# A lower bound from local energies: one C–C π bond and one C–O σ bond of vinyl acetate with its C2–O3 bond stretched to 2.40 Å

Vinyl acetate (C₄H₆O₂, SMILES C=COC(C)=O, with its heavy atoms numbered from the left), with its C2–O3 bond stretched from 1.38 to 2.40 Å. Bond lengths in Å: C1–C2 1.32. We keep 4 electrons in 4 atom-centred combinations of RHF/6-31G orbitals, and freeze the other 42. They are 1 = sp(C2→O3), 2 = sp(O3→C2), 3 = p(C1), 4 = p(C2). Only the Coulomb integrals (pp|qq) and the larger exchange integrals (pq|pq) are kept, and the mean field of the others is included in h.

H = Σ h_pq E_pq + ½ Σ (pq|rs) (E_pq E_rs − δ_qr E_ps), where E_pq = a†_p↑ a_q↑ + a†_p↓ a_q↓. It is defined by these rounded integrals, in units of 10 millihartree, with h_pq = h_qp and (pq|rs) = (qp|rs) = (rs|pq). Any others are zero.
h11 = −148, h22 = −157, h33 = −117, h44 = −141, h12 = −13, h34 = −15
(11|11) = 62, (11|22) = 30, (11|33) = 31, (11|44) = 55, (22|22) = 79, (22|33) = 17, (22|44) = 24, (33|33) = 62, (33|44) = 33, (44|44) = 62
(14|14) = 4

Proved bounds are rounded outwards, and the gaps between them come from the printed numbers. Means, estimates and other approximate numbers below are rounded one at a time, so a list of them can miss its exact total in the last digit, and one that shows as zero may just be small. The bounds and gains that are used to compare choices come from unrounded coefficients, so a proof with rounded ones can differ from them. Choices that are combined are tuned again together, so their gains do not simply add.

The aim is to bound the lowest energy E with two up and two down electrons from below, using only a guess at the sizes of the ground state's amplitudes.

## A trial state

For an upper bound use a Gutzwiller state ψ. Start from the determinant with these molecular orbitals, given as unnormalized combinations of orbitals 1 to 4:
two electrons in each of (2, 5, 0, 0) and (0, 0, 1, 1)
Expand it in occupations of the original orbitals, and multiply each term by g_p for every doubly occupied p, with g = (0.6, 0.6, 0.6, 0.6).
Let z1 be the number of electrons in orbital 1 minus one, m1 its up electrons minus its down electrons, and so on. Summing exactly over the determinants of ψ gives, after rounding,
⟨z⟩ ≈ (−0.51, 0.51, 0.00, 0.00)
⟨z²⟩ ≈ (0.54, 0.54, 0.26, 0.26)
The off-diagonal elements of h contribute −47.475 to its energy and the rest of H −367.767, both rounded up, so E ≤ −415.24.

## One square for each pair of determinants

Choose any positive number u_I for each determinant I. If H connects I and J by the element t, take the vector v = u_J |I⟩ ± u_I |J⟩, with the sign of t. The nonnegative operator |t| v v†/(u_I u_J) has that same element, and has |t| u_J/u_I and |t| u_I/u_J on its diagonal. Subtracting one of these for every such pair leaves a diagonal operator, with the values
e_I = H_II − Σ_J |H_IJ| u_J/u_I, summed over J ≠ I.
So E is at least the lowest of these local energies, which is Barta's inequality. The off-diagonal elements of H are the h_pq, for an electron that moves between p and q, and the exchange integrals (pq|pq), for two opposite spins that change places or a pair that moves. Measure the local energies from −378, the lowest H_II, and write a determinant by what each orbital holds.

Taking every u = 1 gives Gershgorin's bound.

The lowest local energies are those of these determinants, and of any with the same sum:
|02↑↓⟩: 0 − 2·15 − 2·13 = −56
|↑↓↓↑⟩: 1 − 2·15 − 2·13 = −55
|↑↓↑↓⟩: 5 − 2·15 − 2·13 − 4 = −55
So E ≥ −378 − 56 = −434. The mean local energy, weighted by u², is about −0.86.
That mean is the energy of u itself when the signs are ignored, so no choice of u can give a bound above it.

## Improving the guess

Raising u for a determinant raises its own local energy and lowers its neighbours'. So u should grow where the local energy is lowest. Take u to be a product of factors g^f, like a Jastrow factor, where each f is a simple function of the occupations. These are the families to try:
- each orbital's charge: z1, z2, z3, z4
- Gutzwiller factors: z1², z2², z3², z4²
- spins across the strong hops: m1 m2, m3 m4
- charges across the strong hops: z1 z2, z3 z4
- both ends of a strong hop charged: z1² z2², z3² z4²
- other pairs of charges: z1 z3, z1 z4, z2 z3, z2 z4
- other coupled spins: m1 m4
A family is promising if it accounts for much of the variation in the local energy. So each round shows the share of its variance, weighted by u², that a least-squares fit gains from the family. But the bound depends only on the lowest local energies, so a family helps only if it tells those determinants from their neighbours. The last column is the lowest local energy with that family added, when all the g are tuned to make it highest (computed, not proved). We take the best by that column, for up to four rounds. After each choice we tune the g with a preference for values near 1, round them, and then adjust them in steps of 0.01 to raise the bound. That preference, as well as the rounding, can leave the bound below the value in the table.

## Round 1

| family | share of the variance | lowest local energy |
| --- | --- | --- |
| each orbital's charge | 51% | −55.0 |
| Gutzwiller factors | 29% | −48.9 |
| spins across the strong hops | 18% | −48.9 |
| charges across the strong hops | 5% | −49.7 |
| both ends of a strong hop charged | 5% | −48.9 |
| other pairs of charges | 33% | −56.0 |
| other coupled spins | 2% | −56.0 |

Take Gutzwiller factors. Tuning, rounding and adjusting the g gives
u = 1.02^(z1²) · 1.01^(z2²) · 0.88^(z3²) · 0.88^(z4²)

The lowest local energies are those of these determinants, and of any with the same sum, where the ratios are shown rounded:
|↑↓↓↑⟩: 1 − 26·1.0302 − 30·0.7744 ≈ −49.02
|↑↓↑↓⟩: 5 − 26·1.0302 − 30·0.7744 − 4·1.0000 ≈ −49.02
|0202⟩: 19 − 30·1.291 − 26·0.971 − 4·1.000 ≈ −48.98
So E ≥ −378 − 49.02 = −427.02. The mean local energy, weighted by u², is about −2.87.

## Round 2

| family | share of the variance | lowest local energy |
| --- | --- | --- |
| each orbital's charge | 53% | −41.3 |
| spins across the strong hops | 11% | −48.9 |
| charges across the strong hops | 12% | −47.5 |
| both ends of a strong hop charged | 4% | −48.9 |
| other pairs of charges | 14% | −45.3 |
| other coupled spins | 2% | −48.9 |

Take each orbital's charge. Tuning, rounding and adjusting the g gives
u = 0.84^(z1²) · 0.78^(z2²) · 0.82^(z3²) · 0.86^(z4²) · 0.68^(z1) · 1.34^(z2) · 1.1^(z4)

The lowest local energies are those of these determinants, and of any with the same sum, where the ratios are shown rounded:
|02↑↓⟩: 0 − 26·0.7745 − 15·0.7757 − 15·0.6411 ≈ −41.39
|↑↓↓↑⟩: 1 − 13·1.29 − 15·0.78 − 15·0.64 − 13·0.33 ≈ −41.36
|↑↓↑↓⟩: 5 − 13·1.29 − 15·0.78 − 15·0.64 − 13·0.33 − 4·1.00 ≈ −41.36
So E ≥ −378 − 41.39 = −419.39. The mean local energy, weighted by u², is about −16.48.

## Round 3

| family | share of the variance | lowest local energy |
| --- | --- | --- |
| spins across the strong hops | 21% | −41.3 |
| charges across the strong hops | 26% | −40.7 |
| both ends of a strong hop charged | 13% | −41.3 |
| other pairs of charges | 28% | −38.7 |
| other coupled spins | 5% | −41.3 |

Take other pairs of charges. Tuning, rounding and adjusting the g gives
u = 0.84^(z1²) · 0.7^(z2²) · 0.76^(z3²) · 0.84^(z4²) · 0.59^(z1) · 1.34^(z2) · 1.13^(z3) · 1.12^(z4) · 1.22^(z1 z3) · 1.07^(z1 z4) · 1.23^(z2 z3) · 1.27^(z2 z4)

The lowest local energies are those of these determinants, and of any with the same sum, where the ratios are shown rounded:
|02↑↓⟩: 0 − 26·0.75 − 15·0.74 − 15·0.55 ≈ −38.85
|↑↓↓↑⟩: 1 − 13·1.335 − 15·0.644 − 15·0.633 − 13·0.259 ≈ −38.88
|↑↓↑↓⟩: 5 − 13·1.335 − 15·0.644 − 15·0.633 − 4·1.000 − 13·0.259 ≈ −38.88
So E ≥ −378 − 38.88 = −416.88. The mean local energy, weighted by u², is about −19.71.

## Round 4

| family | share of the variance | lowest local energy |
| --- | --- | --- |
| spins across the strong hops | 20% | −38.7 |
| charges across the strong hops | 0% | −38.7 |
| both ends of a strong hop charged | 0% | −38.7 |
| other coupled spins | 5% | −38.7 |

None of these beats the previous table's best by more than 2 millihartree, so stop.

## Where the slack is

The bound is about 1.64 below the upper bound. In ψ the squares account for 1.15 of that, and local energies above the lowest for 0.48. Rounding accounts for the remaining 0.01. A perfect u would give about −415.66 (computed, not proved), which is the lowest energy if every off-diagonal element of H is made negative. That is E itself, to these digits, so the fermions' signs cost nothing here.

## Result

So −416.88 ≤ E ≤ −415.24 is proved for this Hamiltonian. The window is 1.64 wide (about 16 millihartree). Diagonalizing in floating point gives E ≈ −415.66, which isn't part of the proof.

# The same method for 8 electrons in 6 orbitals of the cation [CH2+]OCl

The cation CH₂ClO⁺ (SMILES [CH2+]OCl). Bond lengths in Å: C–O 1.22; C–H5 1.10. We keep 8 electrons in 6 atom-centred combinations of RHF/def2-SVP orbitals, and freeze the other 24. They are 1 = sp(O), 2 = sp(C→H5), 3 = s(H5), 4 = p(C), 5 = p(O), 6 = p(Cl). Only the Coulomb integrals (pp|qq) and the larger exchange integrals (pq|pq) are kept, and the mean field of the others is included in h. Off-diagonal elements of h that are smaller than 30 millihartree are dropped.

H = Σ h_pq E_pq + ½ Σ (pq|rs) (E_pq E_rs − δ_qr E_ps), where E_pq = a†_p↑ a_q↑ + a†_p↓ a_q↓. It is defined by these rounded integrals, in units of 10 millihartree, with h_pq = h_qp and (pq|rs) = (qp|rs) = (rs|pq). Any others are zero.
h11 = −439, h22 = −324, h33 = −250, h44 = −309, h55 = −417, h66 = −266, h12 = −7, h23 = −39, h45 = −16, h56 = −6
(11|11) = 92, (11|22) = 33, (11|33) = 25, (11|44) = 34, (11|55) = 75, (11|66) = 26, (22|22) = 83, (22|33) = 51, (22|44) = 62, (22|55) = 35, (22|66) = 18, (33|33) = 80, (33|44) = 38, (33|55) = 25, (33|66) = 14, (44|44) = 64, (44|55) = 37, (44|66) = 19, (55|55) = 83, (55|66) = 28, (66|66) = 55
(15|15) = 9, (24|24) = 7

The aim is to bound the lowest energy E with four up and four down electrons from below, using only a guess at the sizes of the ground state's amplitudes.

## A trial state

For an upper bound use a Gutzwiller state ψ. Start from the determinant with these molecular orbitals, given as unnormalized combinations of orbitals 1 to 6:
two electrons in each of (20, 0, −1, 0, 0, 0), (0, 10, 9, 0, 0, 0), (0, 0, 0, 3, 5, 0) and (0, 0, 0, −1, 0, 20)
Expand it in occupations of the original orbitals, and multiply each term by g_p for every doubly occupied p, with g = (0.7, 0.95, 0.7, 0.5, 0.9, 0.7).
Summing exactly over the determinants of ψ gives, after rounding,
⟨z⟩ ≈ (1.00, 0.21, −0.20, −0.49, 0.50, 0.99)
⟨z²⟩ ≈ (1.00, 0.43, 0.43, 0.54, 0.54, 0.99)
The off-diagonal elements of h contribute −102.65 to its energy and the rest of H −1724.86, both rounded up, so E ≤ −1827.51.

## One square for each pair of determinants

The off-diagonal elements of H are the h_pq, for an electron that moves between p and q, and the exchange integrals (pq|pq), for two opposite spins that change places or a pair that moves. Measure the local energies from −1739, the lowest H_II, and write a determinant by what each orbital holds.

Taking every u = 1 gives Gershgorin's bound.

The lowest local energies are those of these determinants, and of any with the same sum:
|2↑↓022⟩: 0 − 2·39 − 2·16 − 7 = −117
|2↑↓↑↓2⟩: 4 − 2·39 − 2·16 − 7 − 6 = −119
|2↑↓↓↑2⟩: 11 − 2·39 − 2·16 − 2·7 − 6 = −119
So E ≥ −1739 − 119 = −1858. The mean local energy, weighted by u², is about 57.12.

## Improving the guess

Take u to be a product of factors g^f, like a Jastrow factor, where each f is a simple function of the occupations. These are the families to try:
- each orbital's charge: z1, z2, z3, z4, z5, z6
- Gutzwiller factors: z1², z2², z3², z4², z5², z6²
- spins across the strong hops: m2 m3, m4 m5
- charges across the strong hops: z2 z3, z4 z5
- both ends of a strong hop charged: z2² z3², z4² z5²
- other pairs of charges: z1 z2, z1 z4, z1 z5, z2 z4, z2 z5, z3 z4
- other coupled spins: m1 m2, m1 m5, m2 m4, m5 m6
The last column is the lowest local energy with that family added, when all the g are tuned to make it highest (computed, not proved).

## Round 1

| family | share of the variance | lowest local energy |
| --- | --- | --- |
| each orbital's charge | 84% | −108.9 |
| Gutzwiller factors | 24% | −111.7 |
| spins across the strong hops | 8% | −116.9 |
| charges across the strong hops | 39% | −117.1 |
| both ends of a strong hop charged | 11% | −117.0 |
| other pairs of charges | 36% | −115.3 |
| other coupled spins | 2% | −119.0 |

Take each orbital's charge. Tuning, rounding and adjusting the g gives
u = 2.6^(z1) · 0.57^(z2) · 0.54^(z3) · 0.59^(z4) · 0.65^(z5) · 3.33^(z6)

The lowest local energies are those of these determinants, and of any with the same sum, where the ratios are shown rounded:
|2↑↓↑↓2⟩: 4 − 39·1.0556 − 39·0.9474 − 16·1.1017 − 16·0.9077 − 7·0.2192 − 6·0.1952 ≈ −108.97
|2↑↓↓↑2⟩: 11 − 39·1.0556 − 39·0.9474 − 16·1.1017 − 16·0.9077 − 7·1.0000 − 7·0.2192 − 6·0.1952 ≈ −108.97
|2↑↓↑2↓⟩: 16 − 39·1.0556 − 39·0.9474 − 6·5.1231 − 16·0.9077 − 7·0.2192 ≈ −108.91
So E ≥ −1739 − 108.98 = −1847.98. The mean local energy, weighted by u², is about −37.52.

## Round 2

| family | share of the variance | lowest local energy |
| --- | --- | --- |
| Gutzwiller factors | 16% | −94.8 |
| spins across the strong hops | 30% | −95.2 |
| charges across the strong hops | 20% | −97.6 |
| both ends of a strong hop charged | 1% | −95.4 |
| other pairs of charges | 30% | −107.7 |
| other coupled spins | 4% | −108.7 |

Take Gutzwiller factors. Tuning, rounding and adjusting the g gives
u = 2.77^(z1) · 0.78^(z2) · 0.6^(z3) · 0.49^(z4) · 0.87^(z5) · 1.85^(z6) · 1.95^(z1²) · 0.81^(z2²) · 1.06^(z3²) · 0.87^(z4²) · 0.85^(z5²) · 1.81^(z6²)

The lowest local energies are those of these determinants, and of any with the same sum, where the ratios are shown rounded:
|2↑↓↑↓2⟩: 4 − 39·1.11618 − 39·0.66046 − 16·1.31299 − 16·0.41650 − 6·0.22085 − 7·0.11697 ≈ −95.10
|2↑↓↓↑2⟩: 11 − 39·1.11618 − 39·0.66046 − 16·1.31299 − 7·1.00000 − 16·0.41650 − 6·0.22085 − 7·0.11697 ≈ −95.10
|2022↑↓⟩: 95 − 78·1.514 − 16·1.735 − 6·3.272 − 7·2.534 − 6·0.724 − 14·0.178 ≈ −95.06
So E ≥ −1739 − 95.11 = −1834.11. The mean local energy, weighted by u², is about −46.07.

## Round 3

| family | share of the variance | lowest local energy |
| --- | --- | --- |
| spins across the strong hops | 25% | −94.6 |
| charges across the strong hops | 31% | −93.1 |
| both ends of a strong hop charged | 12% | −94.6 |
| other pairs of charges | 28% | −90.8 |
| other coupled spins | 7% | −94.7 |

Take other pairs of charges. Tuning, rounding and adjusting the g gives
u = 2.75^(z1) · 0.71^(z2) · 0.65^(z3) · 0.5^(z4) · 0.96^(z5) · 1.68^(z6) · 2.09^(z1²) · 1.02^(z2²) · 0.82^(z3²) · 0.86^(z4²) · 0.79^(z5²) · 1.68^(z6²) · 1.08^(z1 z2) · 0.67^(z1 z4) · 0.71^(z1 z5) · 1.27^(z2 z4) · 1.42^(z3 z4)

The lowest local energies are those of these determinants, and of any with the same sum, where the ratios are shown rounded:
|2↑↓↑↓2⟩: 4 − 39·0.9867 − 39·0.7090 − 16·1.3823 − 16·0.3339 − 6·0.1908 − 7·0.1260 ≈ −91.62
|2↑↓↓↑2⟩: 11 − 39·0.9867 − 39·0.7090 − 16·1.3823 − 7·1.0000 − 16·0.3339 − 6·0.1908 − 7·0.1260 ≈ −91.62
|202↑2↓⟩: 62 − 78·1.4104 − 6·5.2416 − 16·0.5982 − 14·0.1842 ≈ −91.61
So E ≥ −1739 − 91.62 = −1830.62. The mean local energy, weighted by u², is about −42.49.

## Round 4

| family | share of the variance | lowest local energy |
| --- | --- | --- |
| spins across the strong hops | 14% | −90.7 |
| charges across the strong hops | 5% | −90.6 |
| both ends of a strong hop charged | 1% | −90.7 |
| other coupled spins | 4% | −90.6 |

None of these beats the previous table's best by more than 2 millihartree, so stop.

## Where the slack is

The bound is about 3.11 below the upper bound. In ψ the squares account for 1.67 of that, and local energies above the lowest for 1.44. A perfect u would give about −1827.90 (computed, not proved), which is the lowest energy if every off-diagonal element of H is made negative. That is E itself, to these digits, so the fermions' signs cost nothing here.

## Result

So −1830.62 ≤ E ≤ −1827.51 is proved for this Hamiltonian. The window is 3.11 wide (about 31 millihartree). Diagonalizing in floating point gives E ≈ −1827.90, which isn't part of the proof.